A sum of squares for spinless fermions on two triangles that share a side

The c are fermion operators, and n = c†c. There are N particles. Enclose the lowest eigenvalue E₀ of
  (a) H = 4n₁n₂ + 4n₁n₃ − 2n₂n₃ + 4n₂n₄ + 4n₃n₄ − (2c†₁c₂ + 2c†₁c₃ + c†₂c₃ + 2c†₂c₄ + 2c†₃c₄ + h.c.); N = 2
  (b) H = −n₁n₂ + 2n₁n₃ − n₂n₃ + 2n₂n₄ − n₃n₄ + (2c†₁c₂ + c†₁c₃ + 2c†₂c₃ + c†₂c₄ + 2c†₃c₄ + h.c.); N = 2

Bounds are rounded outwards (lower ones down, upper ones up). Unless stated otherwise, percentages come from the rounded numbers as printed.

(a) The aim is to write the energy as a constant plus squares A†A, whose means cannot be negative. H is unchanged by complex conjugation and the site permutations (1 4) and (2 3). Average the ground state over the group that these generate, and write ≃ between operators that then have equal means. Then H ≃ −16c†₁c₂ − 2c†₂c₃ + 16n₁n₂ − 2n₂n₃. Take
  A₁ = 11c†₂ + 4c†₃ − 4c†₄ − 10n₁c†₂ − 4n₁c†₃ + 4n₂c†₄ − n₃c†₂ + 3n₃c†₄
    A₁†A₁ = 153 − 136n₁ − 137n₂ − 52n₃ − 16n₄ + 120n₁n₂ + 36n₁n₃ + 45n₂n₃ + 16n₂n₄ + 15n₃n₄ − 20n₁n₂n₃ − 24n₂n₃n₄ − (40c†₂c₃ − 4c†₃c₄ − 40n₁c†₂c₃ + 4n₁c†₃c₄ + 16n₂c†₃c₄ + 30n₃c†₂c₄ − 16n₁n₂c†₃c₄ − 30n₁n₃c†₂c₄ + h.c.) ≃ 153 − 152n₁ − 189n₂ + 8c†₁c₂ − 80c†₂c₃ + 187n₁n₂ + 45n₂n₃ + 80n₁c†₂c₃ − 8n₁c†₂c₄ − 92n₂c†₁c₃ − 44n₁n₂n₃ + 92n₁n₂c†₃c₄
  A₂ = 10 + n₁ − 10n₄ − 4c†₁c₂ − 4c†₁c₃ − 8c†₂c₄ − 3c†₃c₄ + 7n₁n₂ + 3n₁n₃ − 8n₂n₃
    A₂†A₂ = 100 + 21n₁ + 16n₂ + 16n₃ − 27n₄ + 187n₁n₂ + 59n₁n₃ − 20n₁n₄ − 96n₂n₃ − 64n₂n₄ − 9n₃n₄ − 134n₁n₂n₃ − 140n₁n₂n₄ − 60n₁n₃n₄ + 160n₂n₃n₄ − (44c†₁c₂ + 44c†₁c₃ − 16c†₂c₃ + 80c†₂c₄ + 30c†₃c₄ + 16n₁c†₂c₃ + 64n₁c†₂c₄ + 12n₁c†₃c₄ + 28n₂c†₁c₃ − 24n₂c†₃c₄ + 12n₃c†₁c₂ − 64n₃c†₂c₄ − 40n₄c†₁c₂ − 40n₄c†₁c₃ + 24n₄c†₂c₃ + 20c†₁c†₄c₃c₂ + 21n₁n₂c†₃c₄ + 24n₁n₃c†₂c₄ + h.c.) ≃ 100 − 6n₁ + 32n₂ − 396c†₁c₂ + 32c†₂c₃ + 173n₁n₂ − 20n₁n₄ − 96n₂n₃ − 80n₁c†₂c₃ + 8n₁c†₂c₄ + 96n₂c†₁c₃ + 26n₁n₂n₃ − 200n₁n₂n₄ − 90n₁n₂c†₃c₄
  (Σn − 2) ≃ −2 + 2n₁ + 2n₂, whose mean is 0
Let W = A₁†A₁ + A₂†A₂ + 79(Σn − 2), and compare it with the energy term by term:
operator | coefficient in W | in 24H
c†₁c₂ | 8 − 396 = −388 | −384
c†₂c₃ | −80 + 32 = −48 | −48
n₁n₂ | 187 + 173 = 360 | 384
n₂n₃ | 45 − 96 = −51 | −48
n₂ | −189 + 32 + 79·2 = 1 | 0
n₁ | −152 − 6 + 79·2 = 0 | 0
n₁c†₂c₃ | 80 − 80 = 0 | 0
n₂c†₁c₃ | −92 + 96 = 4 | 0
n₁n₂n₃ | −44 + 26 = −18 | 0
n₁n₂c†₃c₄ | 92 − 90 = 2 | 0
n₁c†₂c₄ | −8 + 8 = 0 | 0
n₁n₄ | −20 | 0
n₁n₂n₄ | −200 | 0
1 | 153 + 100 + 79·(−2) = 95 | 0
So 24H ≃ W − 95 − n₂ + 4c†₁c₂ + 24n₁n₂ + 20n₁n₄ + 3n₂n₃ − 4n₂c†₁c₃ + 18n₁n₂n₃ + 200n₁n₂n₄ − 2n₁n₂c†₃c₄. As ⟨W⟩ ≥ 0 and products of n's have means in [0, 1] and the other terms in [−½, ½], E₀ ≥ (−95 − 1 − 2 − 2 − 1)/24 = −101/24 ≥ −4.2084.

For an upper bound, take the state (unnormalized; a ket lists its sites' occupations, and its own creation operators stand in the order of those sites):
  |1100⟩ − |1010⟩ − 4|0110⟩ − |0101⟩ + |0011⟩ on sites 1, 2, 3 and 4, with ⟨c†₁c₂⟩ = ⟨c†₁c₃⟩ = ⟨c†₂c₄⟩ = ⟨c†₃c₄⟩ = 1/5, ⟨c†₂c₃⟩ = −1/10, ⟨n₁n₂⟩ = ⟨n₁n₃⟩ = ⟨n₂n₄⟩ = ⟨n₃n₄⟩ = 1/20, ⟨n₂n₃⟩ = 4/5
This gives −16·(1/5) − 2·(−1/10) = −3 from the hopping and 16·(1/20) − 2·(4/5) = −4/5 from the interaction. So ⟨H⟩ = −19/5 = −3.8.

Hence −4.2084 ≤ E₀ ≤ −3.8, a gap of 14% of the energy that the trial state gains by hopping (3). Numerically (uncertified) E₀ ≈ −3.8151, so the lower bound has 96% of the slack. Of the unrounded lower bound's slack in the ground state, in shares rounded to add up, the squares in turn hold 1%, 8%, and the leftover terms 91%.

(b) H is unchanged by complex conjugation and the site permutation (1 4)(2 3). Average the ground state over the group that these generate, and write ≃ between operators that then have equal means. Then H ≃ 8c†₁c₂ + 4c†₁c₃ + 4c†₂c₃ − 2n₁n₂ + 4n₁n₃ − n₂n₃. Take
  A₁ = c₂ + 2c₃ + 2c₄ − n₂c₃ + n₄c₂
    A₁†A₁ = n₂ + 4n₃ + 4n₄ − 3n₂n₃ + 3n₂n₄ + (2c†₂c₃ + 2c†₂c₄ + 4c†₃c₄ − 2n₂c†₃c₄ + 2n₄c†₂c₃ + h.c.) ≃ 4n₁ + 5n₂ + 8c†₁c₂ + 4c†₁c₃ + 4c†₂c₃ + 3n₁n₃ − 3n₂n₃ + 4n₁c†₂c₃ − 4n₃c†₁c₂
  A₂ = c†₃ − n₂c†₃
    A₂†A₂ = 1 − n₂ − n₃ + n₂n₃ ≃ 1 − 2n₂ + n₂n₃
  A₃ = 2n₄ + c†₄c₂ + 2c†₄c₃ + n₂n₄
    A₃†A₃ = n₂ + 4n₃ + 4n₄ + 4n₂n₄ − 4n₃n₄ + (2c†₂c₃ + 2c†₂c₄ + 4c†₃c₄ + 2n₂c†₃c₄ − 2n₄c†₂c₃ + h.c.) ≃ 4n₁ + 5n₂ + 8c†₁c₂ + 4c†₁c₃ + 4c†₂c₃ − 4n₁n₂ + 4n₁n₃ − 4n₁c†₂c₃ + 4n₃c†₁c₂
  (Σn − 2) ≃ −2 + 2n₁ + 2n₂, whose mean is 0
Let W = A₁†A₁ + A₂†A₂ + A₃†A₃ − 4(Σn − 2):
operator | in W | in 2H
c†₁c₂ | 8 + 8 = 16 | 16
c†₁c₃ | 4 + 4 = 8 | 8
c†₂c₃ | 4 + 4 = 8 | 8
n₁n₂ | −4 | −4
n₁n₃ | 3 + 4 = 7 | 8
n₂n₃ | −3 + 1 = −2 | −2
n₂ | 5 − 2 + 5 − 4·2 = 0 | 0
n₁c†₂c₃ | 4 − 4 = 0 | 0
n₁ | 4 + 4 − 4·2 = 0 | 0
n₃c†₁c₂ | −4 + 4 = 0 | 0
1 | 1 − 4·(−2) = 9 | 0
So 2H ≃ W − 9 + n₁n₃. Thus E₀ ≥ −9/2 = −4.5.

For an upper bound, take the state:
  4|1100⟩ − 4|1010⟩ + 2|1001⟩ + 7|0110⟩ − 4|0101⟩ + 4|0011⟩ on sites 1, 2, 3 and 4, with ⟨c†₁c₂⟩ = ⟨c†₃c₄⟩ = −4/13, ⟨c†₁c₃⟩ = ⟨c†₂c₄⟩ = −20/117, ⟨c†₂c₃⟩ = −32/117, ⟨n₁n₂⟩ = ⟨n₁n₃⟩ = ⟨n₂n₄⟩ = ⟨n₃n₄⟩ = 16/117, ⟨n₂n₃⟩ = 49/117
This gives 8·(−4/13) + 4·(−20/117) + 4·(−32/117) = −496/117 from the hopping and 2·(16/117) − 49/117 = −17/117 from the interaction. So ⟨H⟩ = −57/13 ≤ −4.3846.

Hence −4.5 ≤ E₀ ≤ −4.3846, a gap of 2.7% of the energy that the trial state gains by hopping (4.239). Numerically E₀ ≈ −4.3866, so the lower bound has 98% of the slack. The squares hold 7%, 14%, 18%, and the leftover terms 61%.